Landau levels with both Rashba and Dresselhaus coupling

An electron in the continuum plane has H = ½π² + (σ_xπ_y − σ_yπ_x) + 0.8(σ_xπ_x − σ_yπ_y) + ½σ_z, with π = p + ½(−y, x) for a field B = 1, Pauli matrices σ and ħ = m = e = 1. With n the Landau index, the parity (−1)ⁿσ_z is conserved. Enclose E, the lowest Landau level of parity +1.

Bounds, including intermediate ones, are rounded outwards (lower ones down, upper ones up). Relative gaps come from the printed numbers.

The state (n, σ_z) has energy (n + ½) + ½σ_z. The Rashba term joins (n, ↑) to (n + 1, ↓), with the squared element 2·1·1²(n + 1) = 2(n + 1). The Dresselhaus term joins (n, ↓) to (n + 1, ↑), with 1.28(n + 1). The sector is a chain with energies aᵢ and bonds bᵢ from i to i + 1:
i | n, spin | aᵢ | bᵢ²
0 | 0, ↑ | 1 | 2
1 | 1, ↓ | 1 | 2.56
2 | 2, ↑ | 3 | 6
3 | 3, ↓ | 3 | 5.12
4 | 4, ↑ | 5 | 10
5 | 5, ↓ | 5 | 7.68
6 | 6, ↑ | 7 | 14
7 | 7, ↓ | 7 | 10.24
8 | 8, ↑ | 9 | 18
9 | 9, ↓ | 9 | 12.8
10 | 10, ↑ | 11 | 22
11 | 11, ↓ | 11 | 15.36
12 | 12, ↑ | 13 | 26
13 | 13, ↓ | 13 | 17.92

Completing the square on the lowering operator leaves 0.5 + 0.5 − 2 = −1 for ↑ and 0.5 − 0.5 − 1.28 = −1.28 for ↓, so H ≥ −1.28.

Cutting the chain gives upper bounds. For lower bounds, Cauchy–Schwarz trades each bond b of the tail for shifts −w and −b²/w of its two sites. If the tail then stays above ε, there are at most as many levels below ε as negative pivots dᵢ = aᵢ − ε − bᵢ²/dᵢ₊₁.

Keep 6 sites, with w alternating between 1.3 and 2.1 from b₅ on. Site 6 becomes 7 − 2.1 − 7.68/1.3 ≥ −1.008, and site 7 becomes 7 − 1.3 − 14/2.1 ≥ −0.967. Every two sites these rise by 0.031 and 0.095. At ε = −1.155:
  d₅ = 6.155 − 1.3 ≈ 4.855
  d₄ = 6.155 − 10/4.855 ≈ 4.09527
  d₃ = 4.155 − 5.12/4.09527 ≈ 2.90478
  d₂ = 4.155 − 6/2.90478 ≈ 2.0894
  d₁ = 2.155 − 2.56/2.0894 ≈ 0.9298
  d₀ = 2.155 − 2/0.9298 ≈ 0.0040
With no negative pivots, E ≥ −1.155. The plain cut at ε = −1.135 has
  d₅ = 6.135
  d₄ = 6.135 − 10/6.135 ≈ 4.505
  d₃ = 4.135 − 5.12/4.505 ≈ 2.99849
  d₂ = 4.135 − 6/2.99849 ≈ 2.13399
  d₁ = 2.135 − 2.56/2.13399 ≈ 0.93537
  d₀ = 2.135 − 2/0.93537 ≈ −0.0032
With one negative pivot, E ≤ −1.135.

Keep 12 sites, with w alternating between 1.3 and 2.1 from b₁₁ on. Site 12 becomes 13 − 2.1 − 15.36/1.3 ≥ −0.9153847, and site 13 becomes 13 − 1.3 − 26/2.1 ≥ −0.6809524. Every two sites these rise by 0.031 and 0.095. At ε = −1.1534147:
  d₁₁ = 12.1534147 − 1.3 ≈ 10.853415
  d₁₀ = 12.1534147 − 22/10.853415 ≈ 10.126403
  d₉ = 10.1534147 − 12.8/10.126403 ≈ 8.8893923
  d₈ = 10.1534147 − 18/8.8893923 ≈ 8.12852938
  d₇ = 8.1534147 − 10.24/8.12852938 ≈ 6.893654229
  d₆ = 8.1534147 − 14/6.893654229 ≈ 6.122561464
  d₅ = 6.1534147 − 7.68/6.122561464 ≈ 4.899037746
  d₄ = 6.1534147 − 10/4.899037746 ≈ 4.112197523
  d₃ = 4.1534147 − 5.12/4.112197523 ≈ 2.908338321
  d₂ = 4.1534147 − 6/2.908338321 ≈ 2.090380989
  d₁ = 2.1534147 − 2.56/2.090380989 ≈ 0.928757562
  d₀ = 2.1534147 − 2/0.928757562 ≈ 0.00000020
With no negative pivots, E ≥ −1.1534147. The plain cut at ε = −1.1534135 has
  d₁₁ = 12.1534135
  d₁₀ = 12.1534135 − 22/12.1534135 ≈ 10.3432225
  d₉ = 10.1534135 − 12.8/10.3432225 ≈ 8.91588815
  d₈ = 10.1534135 − 18/8.91588815 ≈ 8.13454564
  d₇ = 8.1534135 − 10.24/8.13454564 ≈ 6.89458474
  d₆ = 8.1534135 − 14/6.89458474 ≈ 6.122834353
  d₅ = 6.1534135 − 7.68/6.122834353 ≈ 4.899092452
  d₄ = 6.1534135 − 10/4.899092452 ≈ 4.112219116
  d₃ = 4.1534135 − 5.12/4.112219116 ≈ 2.908343659
  d₂ = 4.1534135 − 6/2.908343659 ≈ 2.090383575
  d₁ = 2.1534135 − 2.56/2.090383575 ≈ 0.928757877
  d₀ = 2.1534135 − 2/0.928757877 ≈ −0.00000027
With one negative pivot, E ≤ −1.1534135.

In exact arithmetic, with gaps relative to the cyclotron energy 1:
sites | first w | lower | upper | relative gap | seconds
1 | 2.2 | −1.3 | 1.1 | 2.4 | 0.02
2 | 1.3 | −1.21 | −0.41 | 0.80 | 0.03
3 | 2.1 | −1.17 | −0.79 | 0.38 | 0.03
4 | 1.3 | −1.17 | −1.01 | 0.16 | 0.03
5 | 2.1 | −1.157 | −1.093 | 0.064 | 0.03
6 | 1.3 | −1.155 | −1.135 | 0.020 | 0.03
8 | 1.3 | −1.1535 | −1.1522 | 0.0013 | 0.03
10 | 1.3 | −1.153417 | −1.153369 | 4.8e-5 | 0.03
12 | 1.3 | −1.1534147 | −1.1534135 | 1.2e-6 | 0.03
15 | 2.1 | −1.1534146334 | −1.1534146307 | 2.7e-9 | 0.04

The eigenstate's weights on sites 0 to 11 are about 0.1643, 0.3809, 0.2231, 0.1583, 0.0479, 0.0199, 0.0041, 0.0012, 1.9e-4, 4.3e-5, 5.3e-6 and 9.8e-7 (uncertified). They give ⟨σ_z⟩ ≈ −0.121.

The first three levels of each parity:
parity | level | lower | upper
+1 | 1 | −1.15342 | −1.15341
+1 | 2 | −0.12718 | −0.12717
+1 | 3 | 0.97555 | 0.97556
−1 | 1 | −1.16508 | −1.16507
−1 | 2 | −0.24546 | −0.24545
−1 | 3 | 0.65834 | 0.65835
The ground level has parity −1, and the first gap lies between 0.01165 and 0.01167, against 1 without spin–orbit coupling.